Band bottom of a rectangular array of quantum dots with plane group pg

A particle in the infinite continuum has H = −∇²/(4π²) + V. The cell is spanned by perpendicular vectors of lengths 1 and 0.8. With centres in fractional coordinates, V = −2 in discs of radius 0.12 centred at (0.45, 0.45) and (0.55, 0.95); V = −2 in discs of radius 0.08 centred at (0, 0) and (0, 1/2); and V = 0 elsewhere. Bound its least energy E₀.

Bounds are rounded outwards (lower ones down, upper ones up), and each term in a sum's upper bound is rounded up. Percentage widths come from the printed numbers.

The discs fill f = 2×π×0.12²/0.8 ≈ 0.1131 and 2×π×0.08²/0.8 ≈ 0.050265 of the cell. So ⟨V⟩ ≈ −0.32673, its variance is σ² ≈ 0.5467, and −2 ≤ E₀ ≤ −0.326. Wave vectors are listed in the reciprocal basis, so exp(2πi G·r) is periodic for integers G = (h, j), and |G|² = h² + 1.5625j². The ground state is periodic, and every wave but the constant has kinetic energy t = |G|² ≥ 1. Temple's bound fails, since 1 − 2 doesn't exceed ⟨V⟩. Capping all those t at 1 lowers H to 1 + V minus the projector on the constant. So E is a lower bound if 1 + V − E is positive, with harmonic mean at least 1. At E = −1.26 that mean is 1/(0.1131/0.26 + 0.050265/0.26 + 0.836635/2.26) ≈ 1.0015.

The Fourier coefficients are V(G) = Σ V f F S, where F = 2J₁(x)/x at x = 2π|G| × radius, and S is the mean of exp(−2πi G·r) over the centres. Let w sum |V(G)|² over a set of equivalent G, so that by Parseval the w total σ². Among the first shells, it vanishes for (0, 1). Off the constant, H ≥ t − 2, so by the Schur complement any E below −1 with Σ w/(t − 2 − E) ≤ ⟨V⟩ − E is a lower bound. Try E = −1.035, with F and w calculated from unrounded values:

G | count | t | x | F | S | w | w/(t − 0.965) ≤
(1, 0) | 2 | 1 | 0.75, 0.50 | 0.931, 0.969 | −0.951, 1 | 0.02114 | 0.6040
(1, 1) | 4 | 2.5625 | 1.21, 0.80 | 0.829, 0.921 | −0.095 + 0.294i, 0 | 0.0134 | 0.0084
(2, 0) | 2 | 4 | 1.51, 1.01 | 0.741, 0.879 | 0.809, 1 | 0.1004 | 0.0331
(2, 1) | 4 | 5.5625 | 1.78, 1.19 | 0.654, 0.834 | 0.182 − 0.559i, 0 | 0.03020 | 0.0066
(0, 2) | 2 | 6.25 | 1.88, 1.26 | 0.617, 0.815 | 0.809 + 0.588i, 1 | 0.08939 | 0.0170
(1, 2) | 4 | 7.25 | 2.03, 1.35 | 0.566, 0.788 | −0.769 − 0.559i, 1 | 0.02198 | 0.0035
(3, 0) | 2 | 9 | 2.26, 1.51 | 0.483, 0.741 | −0.588, 1 | 0.000212 | 0.0001

The remaining 0.270, or 49% of σ², has t ≥ 10.25 and adds at most 0.0291. The total, 0.7018, is under ⟨V⟩ − E ≥ 0.7082, so E₀ ≥ −1.035, which beats −1.26.

Now keep all waves below t = Λ, and write [g] for a function's matrix in them. Schur's bound subtracts ([V²] − [V]²)/(Λ − 2 − E) from [V]. Capping the kinetic energy at Λ replaces [V] by [1/(Λ + V − E)]⁻¹ − Λ + E, since a positive g is at least [1/g]⁻¹. Either way, E is a lower bound if t plus that matrix has no eigenvalue below E.

waves | Λ | Ritz (upper) | Schur | capped | width/(⟨V⟩ − E₀) | time
1 | 1 | −0.32 | −1.48 | −1.26 | 798% | 6 ms
9 | 4 | −0.35 | −0.60 | −0.56 | 178% | 7 ms
23 | 10.25 | −0.423 | −0.468 | −0.463 | 34% | 8 ms
71 | 29 | −0.4427 | −0.4487 | −0.4485 | 4.9% | 22 ms
199 | 80.6 | −0.4442 | −0.4455 | −0.4454 | 1.0% | 0.1 s
603 | 239 | −0.44450 | −0.44474 | −0.44474 | 0.20% | 1.9 s

So −0.44474 ≤ E₀ ≤ −0.44450. The table's percentages take ⟨V⟩ − E₀ as 0.11777. From 71 waves on, the width falls about as Λ^−1.5. The Ritz state has kinetic energy 0.15, and 26% and 3.8% of its weight in the two sets of discs, which fill 11% and 5.0%.

Second-order perturbation theory has Σw/t ≈ 0.0211 + 0.0052 + 0.0251 + 0.0054 + 0.0143 + 0.0030 + 2×10⁻⁵, plus at most 0.0264. Its energy, in [−0.428, −0.400], is provably too high.

At other strengths:

V scaled by | ⟨V⟩ | capped, one wave | E₀ from 199 waves
−1 | 0.327 | 0.113 | [0.2571, 0.2579]
0.25 | −0.082 | −0.130 | [−0.0877, −0.0875]
1 | −0.327 | −1.260 | [−0.4454, −0.4442]
4 | −1.307 | −7.182 | [−3.831, −3.807]